O(2) quantum rotors on the diamond lattice

Each site of the infinite diamond lattice has a unit vector n with 2 components, whose squared angular momentum L² has levels l². A site has 4 neighbours.
H = ½ Σ L_i² − (1/8) Σ_⟨ij⟩ n_i·n_j.
Bound the ground-state energy per site, e.

Bounds are rounded outwards (lower ones down, upper ones up). Gaps come from the printed bounds.

Write the coupling as −¼n·γn, where the matrix γ has 1/4 on bonds. Then −1 ≤ γ ≤ 1, and dropping L² gives e ≥ −1/4. Next give each bond the share |γ_ij| of its ends' kinetic energy. Its ground state is rotation invariant, and there it is |γ_ij| times the pendulum L² − ½ cos θ, with cos θ = n_i·n_j, which is tridiagonal on the zonal harmonics C_l, since cos θ C_l = ½(C_(l+1) + C_|l−1|). Its off-diagonal entries are negative, so putting any positive numbers in place of the C_l bounds it by the least ratio of a row's value to its C_l. Successive ratios C_l/C_(l−1) = 0.228, 0.0647, 1, 1, … give at least −0.114. The shares add up to ½ per site, so e ≥ −0.057.

Completing a square gives L_i² ≥ div F_i − F_i² for any tangent field F_i. For a matrix B = b(γ), let F_i be the part of (Bn)_i tangent to the sphere, and s = n_i·(Bn)_i. Then L_i² ≥ B_ii − s + s² − (Bn)_i², and s² − s ≥ −1/4. What is left of H is a quadratic form in unit vectors, which its extreme eigenvalue bounds, so
e ≥ ½ tr b − 1/8 − ½ max(b² + ½γ),
with the trace taken per site and the maximum over −1 ≤ γ ≤ 1. Closed walks give tr γ² = 4/4² = 1/4, tr γ⁴ = 28/4⁴ and tr γ⁶ = 256/4⁶, while tr γ = tr γ³ = tr γ⁵ = 0.
b = 0.69 − 0.362γ has tr b = 0.69 and b² + ½γ = 0.4761 + 0.00044γ + 0.131044γ² ≤ 0.6076, so e ≥ −0.084.
b = 0.728 − 0.383γ − 0.149γ² has tr b = 0.69075 and b² + ½γ = 0.529984 − 0.057648γ − 0.070255γ² + 0.114134γ³ + 0.022201γ⁴ ≤ 0.5385, so e ≥ −0.049.
b = 0.723 − 0.346γ − 0.142γ² − 0.084γ³ has tr b = 0.6875 and b² + ½γ = 0.522729 − 0.000316γ − 0.085616γ² − 0.0232γ³ + 0.078292γ⁴ + 0.023856γ⁵ + 0.007056γ⁶ ≤ 0.5229, so e ≥ −0.043.
The spherical model's b = √(0.5 − ½γ) has tr b ≥ 0.6800 by Gauss quadrature, so e ≥ −0.035, which is the spin-wave energy less 1/8.

From above, independent rotors with |ψ|² = exp(κ cos θ) have ⟨cos θ⟩ = m(κ) = I₁(κ)/I₀(κ) and energy (1/8)κm − ¼m². No κ that was tried goes below 0. Let h = ½γn. The Jastrow state |ψ|² = exp(½β Σ n·h) has, by parts, the energy ((1/8)β − ½)⟨n·h⟩. Take β = 1.8. Given the neighbours, n·h has the mean |h|m(β|h|). As m(x)/x falls, |h| ≤ 1/2, and ⟨h²⟩ ≥ 1/16 by Griffiths' inequality, ⟨n·h⟩ ≥ (1/8)m(0.9) ≥ 0.05122, and e ≤ −0.014. If |ψ|² is the distribution of the directions of correlated Gaussian vectors, the bound is only −0.009.

The table collects the lower bounds, by the degree of b. Gaps to −0.014 are relative to the best trial state's |e|, 0.014.
method | e ≥ | gap | seconds
single bonds | −0.057 | 307% | –
degree 1 | −0.084 | 500% | 0.006
degree 2 | −0.049 | 250% | 0.008
degree 3 | −0.043 | 207% | 0.01
degree 5 | −0.037 | 164% | 0.02
degree 8 | −0.036 | 157% | 0.03
square root | −0.035 | 150% | 0.08
So −0.035 ≤ e ≤ −0.014. Second-order perturbation theory gives −(2 × 1/64)/2 ≈ −0.016, which isn't excluded. Spin waves give −1/4 + 1/2 × 0.680 ≈ 0.09, above a trial state.

With N components, the coupling scaled as N(N − 1), and the better lower bound's gap relative to the size of the upper bound:
N | factor | e ≥ (bonds) | e ≥ (square root) | e ≤ | state | gap
3 | 3 | −0.169 | −0.073 | −0.041 | Jastrow | 78%
5 | 10 | −0.550 | −0.197 | −0.136 | Jastrow | 45%
9 | 36 | −1.945 | −0.635 | −0.504 | Gaussian | 26%
16 | 120 | −6.442 | −2.003 | −1.762 | Gaussian | 14%
32 | 496 | −26.42 | −8.01 | −7.51 | Gaussian | 6.7%